Energy bounds for the spin-½ XXZ chain with silver-mean bonds

An infinite chain has spins Sₙ of length ½ (ħ = 1). A bond of type A adds 0.5 (SˣₙSˣₙ₊₁ + SʸₙSʸₙ₊₁) + 0.25 SᶻₙSᶻₙ₊₁ to H, and one of type B adds SˣₙSˣₙ₊₁ + SʸₙSʸₙ₊₁ + 0.5 SᶻₙSᶻₙ₊₁. The letters are those of the infinite word that A → AAB, B → A generates. Bound the ground-state energy per site, e.

Bounds are rounded outwards (lower ones down, upper ones up). Gaps come from the printed bounds.

The word begins AABAABAAABAABAAABAABAABA. The letter counts transform by [[2, 1], [1, 0]], with leading eigenvalue 1 + √2, so A and B have frequencies √2/2 and (2 − √2)/2. Counting longer words in the substituted ones gives theirs likewise. Share each term equally among the windows of three spins that hold it. H is the sum of the windows' operators, so e is at least the mean of their lowest levels.

bonds | frequency | operator | lowest level
AA | −1 + √2 | 0.25 (Sˣ₁Sˣ₂ + Sʸ₁Sʸ₂) + 0.125 Sᶻ₁Sᶻ₂ + 0.25 (Sˣ₂Sˣ₃ + Sʸ₂Sʸ₃) + 0.125 Sᶻ₂Sᶻ₃ | −(1 + √33)/32 ≈ −0.2108
AB | (2 − √2)/2 | 0.25 (Sˣ₁Sˣ₂ + Sʸ₁Sʸ₂) + 0.125 Sᶻ₁Sᶻ₂ + 0.5 (Sˣ₂Sˣ₃ + Sʸ₂Sʸ₃) + 0.25 Sᶻ₂Sᶻ₃ | −0.3390
BA | (2 − √2)/2 | 0.5 (Sˣ₁Sˣ₂ + Sʸ₁Sʸ₂) + 0.25 Sᶻ₁Sᶻ₂ + 0.25 (Sˣ₂Sˣ₃ + Sʸ₂Sʸ₃) + 0.125 Sᶻ₂Sᶻ₃ | −0.3390

So e ≥ −0.2859.

On four spins equal shares give −0.2995. Shares may depend on the word, if they still add up along the chain. These optimized and rounded ones do better:

bonds | frequency | operator | lowest level
AAA | (−4 + 3√2)/2 | 0.1 (Sˣ₁Sˣ₂ + Sʸ₁Sʸ₂) + 0.3 (Sˣ₂Sˣ₃ + Sʸ₂Sʸ₃) + 0.2 Sᶻ₂Sᶻ₃ + 0.1 (Sˣ₃Sˣ₄ + Sʸ₃Sʸ₄) + 0.05 Sᶻ₃Sᶻ₄ | −0.2225
AAB | (2 − √2)/2 | 0.1 (Sˣ₁Sˣ₂ + Sʸ₁Sʸ₂) + 0.2 (Sˣ₂Sˣ₃ + Sʸ₂Sʸ₃) + 0.1 Sᶻ₂Sᶻ₃ + 0.3 (Sˣ₃Sˣ₄ + Sʸ₃Sʸ₄) + 0.1 Sᶻ₃Sᶻ₄ | −0.25
ABA | (2 − √2)/2 | 0.2 (Sˣ₁Sˣ₂ + Sʸ₁Sʸ₂) + 0.1 Sᶻ₁Sᶻ₂ + 0.4 (Sˣ₂Sˣ₃ + Sʸ₂Sʸ₃) + 0.3 Sᶻ₂Sᶻ₃ + 0.2 (Sˣ₃Sˣ₄ + Sʸ₃Sʸ₄) + 0.05 Sᶻ₃Sᶻ₄ | −0.3463
BAA | (2 − √2)/2 | 0.3 (Sˣ₁Sˣ₂ + Sʸ₁Sʸ₂) + 0.1 Sᶻ₁Sᶻ₂ + 0.2 (Sˣ₂Sˣ₃ + Sʸ₂Sʸ₃) + 0.2 Sᶻ₂Sᶻ₃ + 0.1 (Sˣ₃Sˣ₄ + Sʸ₃Sʸ₄) + 0.05 Sᶻ₃Sᶻ₄ | −0.2687

So e ≥ −0.2804.

On five spins equal shares give −0.2756. These optimized and rounded ones do better:

bonds | frequency | operator | lowest level
AAAB | (−4 + 3√2)/2 | 0.05 (Sˣ₁Sˣ₂ + Sʸ₁Sʸ₂) + 0.05 Sᶻ₁Sᶻ₂ + 0.2 (Sˣ₂Sˣ₃ + Sʸ₂Sʸ₃) + 0.05 Sᶻ₂Sᶻ₃ + 0.1 (Sˣ₃Sˣ₄ + Sʸ₃Sʸ₄) + 0.05 Sᶻ₃Sᶻ₄ + 0.1 (Sˣ₄Sˣ₅ + Sʸ₄Sʸ₅) + 0.05 Sᶻ₄Sᶻ₅ | −0.1873
AABA | (2 − √2)/2 | 0.05 (Sˣ₁Sˣ₂ + Sʸ₁Sʸ₂) + 0.05 Sᶻ₁Sᶻ₂ + 0.2 (Sˣ₂Sˣ₃ + Sʸ₂Sʸ₃) + 0.1 Sᶻ₂Sᶻ₃ + 0.4 (Sˣ₃Sˣ₄ + Sʸ₃Sʸ₄) + 0.2 Sᶻ₃Sᶻ₄ + 0.15 (Sˣ₄Sˣ₅ + Sʸ₄Sʸ₅) + 0.05 Sᶻ₄Sᶻ₅ | −0.3260
ABAA | (2 − √2)/2 | 0.15 (Sˣ₁Sˣ₂ + Sʸ₁Sʸ₂) + 0.05 Sᶻ₁Sᶻ₂ + 0.4 (Sˣ₂Sˣ₃ + Sʸ₂Sʸ₃) + 0.2 Sᶻ₂Sᶻ₃ + 0.2 (Sˣ₃Sˣ₄ + Sʸ₃Sʸ₄) + 0.1 Sᶻ₃Sᶻ₄ + 0.05 (Sˣ₄Sˣ₅ + Sʸ₄Sʸ₅) + 0.05 Sᶻ₄Sᶻ₅ | −0.3260
BAAA | (−4 + 3√2)/2 | 0.1 (Sˣ₁Sˣ₂ + Sʸ₁Sʸ₂) + 0.05 Sᶻ₁Sᶻ₂ + 0.1 (Sˣ₂Sˣ₃ + Sʸ₂Sʸ₃) + 0.05 Sᶻ₂Sᶻ₃ + 0.2 (Sˣ₃Sˣ₄ + Sʸ₃Sʸ₄) + 0.1 Sᶻ₃Sᶻ₄ + 0.05 (Sˣ₄Sˣ₅ + Sʸ₄Sʸ₅) + 0.05 Sᶻ₄Sᶻ₅ | −0.1982
BAAB | 3 − 2√2 | 0.1 (Sˣ₁Sˣ₂ + Sʸ₁Sʸ₂) + 0.05 Sᶻ₁Sᶻ₂ + 0.1 (Sˣ₂Sˣ₃ + Sʸ₂Sʸ₃) + 0.05 Sᶻ₂Sᶻ₃ + 0.1 (Sˣ₃Sˣ₄ + Sʸ₃Sʸ₄) + 0.05 Sᶻ₃Sᶻ₄ + 0.1 (Sˣ₄Sˣ₅ + Sʸ₄Sʸ₅) + 0.05 Sᶻ₄Sᶻ₅ | −0.1626

So e ≥ −0.2657.

From above, cut the chain into blocks in symmetrized ground states, so that cut bonds average to zero. For example, open blocks have ground energies −0.313 for A, −0.625 for B, −0.678 for AAA, −0.972 for AAB and −0.843 for ABA. Optimized cuts give e ≤ −0.220 for blocks of up to 2 spins, −0.239 for 4, −0.244 for 6, −0.247 for 8, −0.249 for 10, −0.2500 for 12 and −0.2507 for 14. With up to six, the main blocks are BAAAB (30% of the spins), ABAA (18%) and BAABA (15%). After 8 substitutions A and B become blocks of 1393 and 577 spins that tile the chain with the frequencies of A and B. On them, matrix-product states of bond dimension 16 have energies of at most −354.47 and −146.52, so the mean energy over the mean length gives e ≤ −0.2543.

In the optimized lower bounds below, each window may pass to the next any operator on their common spins, which can beat the shares printed above. A gap is the distance to −0.2543, as a fraction of |e| ≈ 0.2543.

spins | words | equal shares | gap | optimized | gap | time
3 | 3 | −0.2859 | 12% | −0.2859 | 12% | 0.08 s
4 | 4 | −0.2995 | 18% | −0.279 | 9.7% | 0.1 s
5 | 5 | −0.2756 | 8.4% | −0.265 | 4.2% | 0.3 s
6 | 6 | −0.2801 | 10% | −0.2644 | 4.0% | 0.8 s
7 | 7 | −0.271 | 6.6% | −0.2597 | 2.1% | 6 s

Hence −0.2597 ≤ e ≤ −0.2543. The lower bound comes from the optimized windows of seven spins in this table, by a separate certificate that is not printed.